Lower bounds from spin-reflection positivity for a C₁₂H₁₂ non-Kekulé diradical with one hexagon in the Pariser–Parr–Pople model

The molecule is C₁₂H₁₂, with the SMILES [CH2]C(=C)C(=C)c1ccccc1[CH2]. Its 12 carbons, numbered in that order, have one π orbital each, and the 12 bonds are 1–2–3, 4–5, 6–7–…–12, 2–4, 4–6 and 6–11. The Hamiltonian is H = −t Σ hᵢⱼ + U Σ nᵢ↑nᵢ↓ + Σ Vᵢⱼ(nᵢ − 1)(nⱼ − 1), where hᵢⱼ = Σσ (c†ᵢσ cⱼσ + h.c.) hops along a bond. Here t = 2.4 eV and U = 8 eV. The geometry is idealized as flat, with bonds of 1.4 Å, regular rings, radial bonds from the rings and 120° angles in the chains; 1–2–4–5 and 2–4–6–11 are trans. The last sum has each pair of atoms once. At r Å apart, Vᵢⱼ is the screened form U/(2√(1 + 0.6117r²)) rounded to 0.01 eV, which at the shortest distances gives 2.70 eV at 1.40 Å, 1.87 eV at 2.42 Å and 1.66 eV at 2.80 Å.

E(M) is the lowest energy of this finite lattice model with 12 π electrons and Sᶻ = M, that is, with total spin at least M. We certify these energies and the spin gap.

Bounds are rounded outwards (lower ones down, upper ones up), unless marked ≈. Differences and percentages come from the printed numbers, and errors marked < are rounded up.

Atoms 1, 3, 4, 7, 9 and 11 form one sublattice, against six in the other, and we start from half the difference, M = 0. Exchange particles and holes for the down spins, with a sign on one sublattice. A state becomes a 924×924 matrix W, indexed by the occupations a of six up electrons and b of six down holes. H acts as L(W) = TW + WT + D∘W, where T is the spinless hopping, ∘ multiplies entries, and D(a, b) = ½Σᵢⱼ Vᵢⱼ(aᵢ − bᵢ)(aⱼ − bⱼ) with Vᵢᵢ = 8 eV. Moving one electron from atom 1 to 2 costs D = 8 − 2.7 = 5.3 eV. The matrix V has no eigenvalue below 4.58 eV, so the cross term −a·Vb is minus a Gram matrix.

Replacing a Hermitian W by |W| can't raise that term and changes no other, so some lowest state has W₀ ⪰ 0 (Lieb). If W ≻ 0 and L(W) ⪰ eW, then E(0) tr(W₀W) = tr(W₀L(W)) ≥ e tr(W₀W). This matrix form of Barta's bound needs only 924×924 factorizations for 853,776 amplitudes. The Hückel levels are ±5.539, ±4.393, ±3.035, ±2.726, ±1.582 and 0 (twice) eV. W = 1 has L(W) = 2T, so the lowest six give e ≈ 2×(−17.275) = −34.550 eV. The best determinant found gives −20.23534 eV and a converged Lanczos vector −22.08701 eV. Errors below are measured from the latter, as shares of the correlation energy between the two, 1.85167 eV.

The matrix exp(−βT) is a projected spin-density-wave state, and multiplying its entries by exp(−gD), a Jastrow factor, keeps it positive (β and g are in 1/eV). With tr W² = 1 and δ = 10⁻⁷ added to the diagonal, the largest e and the Rayleigh quotient bracket E(0) (a dash is below −100):

β | g = 0 | g = 0.02 | g = 0.05 | g = 0.07 | g = 0.1
0.2 | [−24.7, −18.1] | [−25.1, −17.5] | [−25.9, −16.2] | [−26.5, −15.3] | [−27.3, −13.8]
0.4 | [–, −20.6] | [−60, −20.9] | [−23.5, −20.9] | [−23.6, −20.5] | [−24.4, −19.5]
0.5 | [–, −20.6] | [−88, −21.17] | [−27.5, −21.48] | [−23.2, −21.35] | [−23.8, −20.6]
1 | [–, −19.6] | [–, −20.6] | [−56, −21.54] | [−42, −21.82] | [−36, −21.73]
2 | [–, −19.2] | [–, −20.2] | [−93, −21.26] | [−73, −21.62] | [−59, −21.65]
5 | [–, −19.1] | [–, −20.1] | [–, −21.20] | [–, −21.56] | [–, −21.61]

The best lower bound here, at β = 0.5 and g = 0.07, errs by 60%, and the best upper bound, at β = 1 and g = 0.07, by 14%. The latter state's own lower bound is worse than that of W = 1. Lanczos vectors grown from W = 1 needn't be positive, so δ is tuned for their lower bounds.

steps | least eigenvalue of W | δ | E(0) ≥ | error | E(0) ≤ | error
4 | −0.03 | 0.1 | −27.91 | 314% | −17.926 | 225%
8 | −0.007 | 0.1 | −24.47 | 129% | −21.644 | 24%
12 | −0.006 | 0.1 | −26.53 | 240% | −22.033 | 2.9%
16 | −8×10⁻⁴ | 0.003 | −24.05 | 106% | −22.0824 | 0.25%
24 | −4×10⁻⁵ | 3×10⁻⁴ | −22.52 | 23% | −22.08698 | 0.0016%
32 | −3×10⁻⁶ | 3×10⁻⁵ | −22.108 | 1.1% | −22.08701 | <0.0006%

After 92 Lanczos steps, W's eigenvalues begin 0.622, 0.619, 0.168, 0.165 and 0.137, and two of the 924 are below 10⁻⁷. With δ = 10⁻⁹ it proves −22.08702 ≤ E(0) ≤ −22.08701 eV, in 11 s. Other sectors go the same way.

M | size of W | free electrons | E(M) ≥ | E(M) ≤ | E(M) − E(M − 1)
0 | 924 | −34.550 | −22.0871 | −22.0870 | –
1 | 792 | −34.550 | −22.0405 | −22.0404 | [0.0465, 0.0467]
2 | 495 | −31.386 | −20.0252 | −20.0251 | [2.0152, 2.0154]
3 | 220 | −25.934 | −16.6175 | −16.6174 | [3.4076, 3.4078]
4 | 66 | −19.864 | −12.4456 | −12.4455 | [4.1718, 4.1720]
5 | 12 | −11.078 | −6.8806 | −6.8805 | [5.5649, 5.5651]
6 | 1 | 0.000 | 0.0000 | 0.0000 | [6.8805, 6.8806]

So the ground state is a singlet, and the lowest state of higher spin is 0.0465 to 0.0467 eV above it, against 0.000 eV for free electrons.